Magnetization steps of spins 1/2 on a polyhedron of 12 quadrilaterals and 1 hexagon

All 16 sites have spin s = 1/2. H = Σ J Sᵢ·Sⱼ over 27 bonds:
J = 1 on the path 1–2–…–15, 1–6, 1–12, 2–5, 3–12, 4–15, 4–16, 6–9, 7–12, 8–11, 10–13, 10–16, 12–15, 14–16
Bound the lowest energy E(S) of each total spin. With M the total Sᶻ, which M are provably the ground state's in H − hM?

Bounds on E(S) are rounded outwards (lower ones down, upper ones up), and the largest ε is rounded up. Gaps, steps and percentages come from the printed numbers.

The polarized state has E(8) = 27×0.25 = 6.75. A magnon Σ uᵢS⁻ᵢ lowers this by ε if εuᵢ = Σⱼ J sⱼ(uᵢ − uⱼ). Here Σⱼ J sⱼ is 1.5 on {1,2,3,5,7,8,9,11,13,14,15,16}, 2 on {4,6,10} and 3 on {12}, which leads to ε(ε − 3/2)³(ε⁴ − (13/2)ε³ + (57/4)ε² − 12ε + 25/8)²(ε⁴ − (19/2)ε³ + (63/2)ε² − (171/4)ε + 20) = 0. The largest ε is the top root of ε⁴ − (19/2)ε³ + (63/2)ε² − (171/4)ε + 20, just under 3.8681. Magnons are bosons whose hard cores and SᶻSᶻ repulsion (J > 0) only raise the energy, so E(8 − k) ≥ 6.75 − 3.8681k, and ε is the saturation field.

For S = 3, split H − (27/17)M into solvable pieces and their symmetry images, whose minima add up to a lower bound. S(A) sums the spins on the sites A, and a ⊗ b → c gives the sizes of two spins and of their sum. M′ is a piece's own M:
  (3/17) S₂·S(1,3) − (9/34)M′ is least at 1/2 ⊗ 1 → 1/2: (3/17)×(−1) − (9/34)×(1/2) = −21/68; likewise S₈·S(7,11) and S₁₄·S(13,15)
  (10/51) S₄·S(3,5) − (5/17)M′ is least at 1/2 ⊗ 1 → 1/2: (10/51)×(−1) − (5/17)×(1/2) = −35/102; likewise S₄·S(15,16), S₆·S(1,5), S₆·S(7,9), S₁₀·S(9,11) and S₁₀·S(13,16)
  (31/102) S₄·S(3,5,15,16) is least at 1/2 ⊗ 2 → 3/2: (31/102)×(−3/2) = −31/68; likewise S₆·S(1,5,7,9) and S₁₀·S(9,11,13,16)
  (7/51) S₁₂·S(1,13) − (7/34)M′ is least at 1/2 ⊗ 1 → 1/2: (7/51)×(−1) − (7/34)×(1/2) = −49/204; likewise S₁₂·S(3,11) and S₁₂·S(7,15)
  (55/102) S₁₂·S(1,3,7,11,13,15) is least at 1/2 ⊗ 3 → 5/2: (55/102)×(−2) = −55/51
  (11/34) S(1,3)·S(2,12) − (11/34)M′ is least at 1 ⊗ 1 → 0: (11/34)×(−2) − (11/34)×0 = −11/17; likewise S(7,11)·S(8,12) and S(12,14)·S(13,15)
  (1/2) S(1,5)·S(2,6) − (1/2)M′ is least at 1 ⊗ 1 → 0: (1/2)×(−2) − (1/2)×0 = −1 [6 images]
Bonds in several pieces get their full J: 1/2 + 11/34 + 3/17 = 1 on 1–2; 1/2 + 31/102 + 10/51 = 1 on 1–6, 4–5; 55/102 + 11/34 + 7/51 = 1 on 1–12; 2×1/2 = 1 on 2–5 (and bonds equivalent by symmetry). The pieces' fields total 1/2 + 11/34 + 5/17 + 9/34 + 7/34 = 27/17 on 1, 3, 7, 11, 13, 15; 2×1/2 + 11/34 + 9/34 = 27/17 on 2, 8, 14; 2×1/2 + 2×5/17 = 27/17 on 4, 5, 6, 9, 10, 16; 3×11/34 + 3×7/34 = 27/17 on 12. The sum is −3×21/68 − 6×35/102 − 3×31/68 − 3×49/204 − 55/51 − 3×11/17 − 6×1 = −2875/204, so at M = S, E(S) ≥ −2875/204 + (27/17)S.

A moment bound minimizes ⟨H⟩ requiring only ⟨O†O⟩ ≥ 0 for spin polynomials O of a given degree, and that S² acts as S(S+1) in the moments used. From degree 2 it also uses two facts about a sector's lowest state: ⟨[H, Sᵢ·Sⱼ×Sₖ]⟩ = 0, and ⟨[O, [H, O]]⟩ ≥ 0 for O = Σ c Sᵢ·Sⱼ. At S = 3 the sizes are 26 (<0.1 s) and 978 (3 s) moments. Certified bounds on E(S), with the pieces retuned for each S:
S | multiplets | magnons ≥ | pieces ≥ | degree 1 ≥ | degree 2 ≥ | trial ≤
7 | 15 | 2.881 | 2.816 | −9.501 | 2.881 | 2.882
6 | 104 | −0.987 | −0.973 | −12.373 | −0.326 | −0.260
5 | 440 | −4.855 | −4.395 | −14.816 | −3.174 | −3.039
4 | 1260 | −8.723 | −7.500 | −16.838 | −5.521 | −5.333
3 | 2548 | −12.591 | −9.329 | −18.448 | −7.385 | −7.187
2 | 3640 | −16.459 | −10.250 | −19.650 | −8.803 | −8.631
1 | 3432 | −20.327 | −10.250 | −19.673 | −9.707 | −9.647
0 | 1430 | −24.195 | −10.250 | −17.103 | −8.906 | −8.584

Relative to the spectrum's width, about 6.75 + 9.647 = 16.397, the worst gaps to the trial energies are 95.2% for magnons (at S = 0), 13% for pieces (at S = 4), 76% for degree 1 (at S = 7) and 2.0% for degree 2 (at S = 0).

M = S is lowest wherever its trial energy − hS is below the lower bound − hS′ of every other spin S′. That proves these steps below saturation:
  M = 1 between h = 0 and −8.803 + 9.647 = 0.844
  M = 2 between h = −8.631 + 9.707 = 1.076 and −7.385 + 8.631 = 1.246
  M = 3 between h = −7.187 + 8.803 = 1.616 and −5.521 + 7.187 = 1.666
  M = 4 between h = −5.333 + 7.385 = 2.052 and −3.174 + 5.333 = 2.159
  M = 5 between h = −3.039 + 5.521 = 2.482 and −0.326 + 3.039 = 2.713
  M = 6 between h = −0.26 + 3.174 = 2.914 and 2.881 + 0.26 = 3.141
  M = 7 between h = 2.882 + 0.326 = 3.208 and 6.75 − 2.882 = 3.868
The widest of these, at 1/8 of the full M, spans 22% of the saturation field. With the upper and lower bounds swapped, the same test shows that S = 0 is never lowest at any h ≥ 0. The graph is bipartite, so Lieb–Mattis gives S = 1 at h = 0 without any numerics.